The scattering parameter of the finite-range potential ln²(r)/r in four dimensions, ℓ = 0, bounded by its Born series

In the continuum in four dimensions, H = −∇² + g v(r) (ħ = 1, mass ½), with v(r) = ln²(r)/r for r < 1 and v = 0 beyond. At zero energy and ℓ = 0 the radial function R approaches 1 − a/r². How tightly do N Born terms confine a at g = 30 and g = −1.6, and what changes with ℓ = 1?

Bounds are rounded outwards (lower ones down, upper ones up), as is the limit on the eigenvalues x, but coefficients in formulas go to the nearest. Percentages, except shares of μ, come from the printed numbers.

Expand R = Σ(−g)ⁿfₙ from the free solution f₀ = 1. Later orders are bounded and solve −fₙ₊₁″ − 3fₙ₊₁′/r = v fₙ with fₙ₊₁′(1) = −2fₙ₊₁(1). Then a = m₀g − m₁g² + m₂g³ − …, with mₙ = fₙ₊₁(1).

v f₀ = ln²(r)/r
f₁ = 1 − 26r/27 + 8r ln(r)/9 − r ln²(r)/3
m₀ = 1/27 ≈ 0.03703704
v f₁ = ln²(r)/r − 26 ln²(r)/27 + 8 ln³(r)/9 − ln⁴(r)/3
f₂ = 127/216 − 26r/27 + 8r ln(r)/9 − r ln²(r)/3 + 2645r²/6912 − 407r² ln(r)/576 + 509r² ln²(r)/864 − 17r² ln³(r)/72 + r² ln⁴(r)/24
m₁ = 53/6912 ≈ 0.007667824
m₂ ≈ 0.002221091, m₃ ≈ 0.0007213419, m₄ ≈ 0.0002453969, m₅ ≈ 0.00008520994, m₆ ≈ 0.00002986897

These are moments of a positive measure μ on the eigenvalues x of the Birman–Schwinger kernel K = √v (−∇²)⁻¹ √v, and a = ∫ g dμ/(1 + gx). Here Tr K = 1 and Tr K² = 19/108 ≈ 0.17593, which exceeds each x², so 0 < x < 1/2.3. For g > −2.3, Jensen's inequality for dμ shows that (g/27)/(1 + 53g/256) is below a for repulsion and above it for attraction. For x dμ it gives a ≤ g/27 − (53g²/6912)/(1 + 0.289664g). For (1 − 2.3x)dμ, whose mean is (m₁ − 2.3m₂)/(m₀ − 2.3m₁) ≈ 0.131916, it gives a ≥ 0.0278514g/(1 + 0.131916g) + 0.00918568g/(1 + 10g/23). With m₀m₂ − m₁² ≈ 0.000023467, m₀m₃ − m₁m₂ ≈ 9.6854×10⁻⁶ and m₁m₃ − m₂² ≈ 5.9788×10⁻⁷, the two-point Gauss rule sharpens the first formula to (g/27 + 0.00761823g²)/(1 + 0.412724g + 0.0254772g²). Decimals are shown rounded, while these formulas, the Born sums and the bounds use unrounded ones. The tables use such rules for N moments, fixing nodes at the ends of the range as needed (Radau, Lobatto), and gaps are relative to a as found by direct integration.

At g = 30 the series diverges, its radius being below m₀/m₁ ≈ 4.830:
N | Born sum | lower | upper | gap
1 | 1.111 | 0.079 | 1.112 | 418%
2 | −5.790 | 0.154 | 0.620 | 189%
3 | 54.18 | 0.188 | 0.399 | 85%
4 | −530.1 | 0.219 | 0.338 | 48%
5 | 5433 | 0.226 | 0.275 | 20%
6 | −56690 | 0.2411 | 0.268 | 11%
7 | 596500 | 0.2422 | 0.2512 | 3.6%
Direct integration (uncertified) gives 0.2471, so the upper bound has 76% of the slack at N = 4. The hard sphere's a ≤ 1 beats the upper bound up to N = 1.

At g = −1.6 the sector has no bound state, since 1.6 < 2.3:
N | Born sum | lower | upper | gap
1 | −0.05926 | −0.1948 | −0.0592 | 138%
2 | −0.07889 | −0.1238 | −0.0886 | 36%
3 | −0.08799 | −0.1048 | −0.0958 | 9.1%
4 | −0.09271 | −0.1007 | −0.09819 | 2.5%
5 | −0.09529 | −0.09899 | −0.098506 | 0.49%
6 | −0.09672 | −0.098633 | −0.0985532 | 0.081%
7 | −0.09752 | −0.0985635 | −0.09855666 | 0.0069%
Direct integration (uncertified) gives −0.09855697, so the four-term sum misses by 5.9% and the Gauss rule by 0.37%.

With ℓ = 1, R approaches r − a/r³, R/r = Σ(−g)ⁿfₙ, f₀ = 1 and −fₙ₊₁″ − 5fₙ₊₁′/r = v fₙ with fₙ₊₁′(1) = −4fₙ₊₁(1):
v f₀ = ln²(r)/r
f₁ = 1/2 − 62r/125 + 12r ln(r)/25 − r ln²(r)/5
m₀ = 1/250 = 0.004
v f₁ = ln²(r)/(2r) − 62 ln²(r)/125 + 12 ln³(r)/25 − ln⁴(r)/5
f₂ = 273/2000 − 31r/125 + 6r ln(r)/25 − r ln²(r)/10 + 9043r²/81000 − 1457r² ln(r)/6750 + 871r² ln²(r)/4500 − 19r² ln³(r)/225 + r² ln⁴(r)/60
m₁ = 23/162000 ≈ 0.0001419753
m₂ ≈ 8.856246×10⁻⁶, m₃ ≈ 7.042717×10⁻⁷
Now Tr K = 1/2 = 0.5 and Tr K³ = 1771/972000 ≈ 0.0018220, so 0 < x < 1/8.1. For g > −8.1, 0.00356085g/(1 + 0.0246455g) + 0.000439153g/(1 + 10g/81) ≤ a ≤ g/250 − (23g²/162000)/(1 + 0.0623788g). At g = 30 that is 0.0642 ≤ a ≤ 0.0755, around the integrated 0.0691, a gap of 16% instead of 85%. The Gauss rule (g/250 + 0.000266649g²)/(1 + 0.102156g + 0.00141185g²) gives a ≥ 0.0674. Numerically, the largest x is 1/9.312 instead of 1/2.828, and its share of μ 8.9% instead of 41%.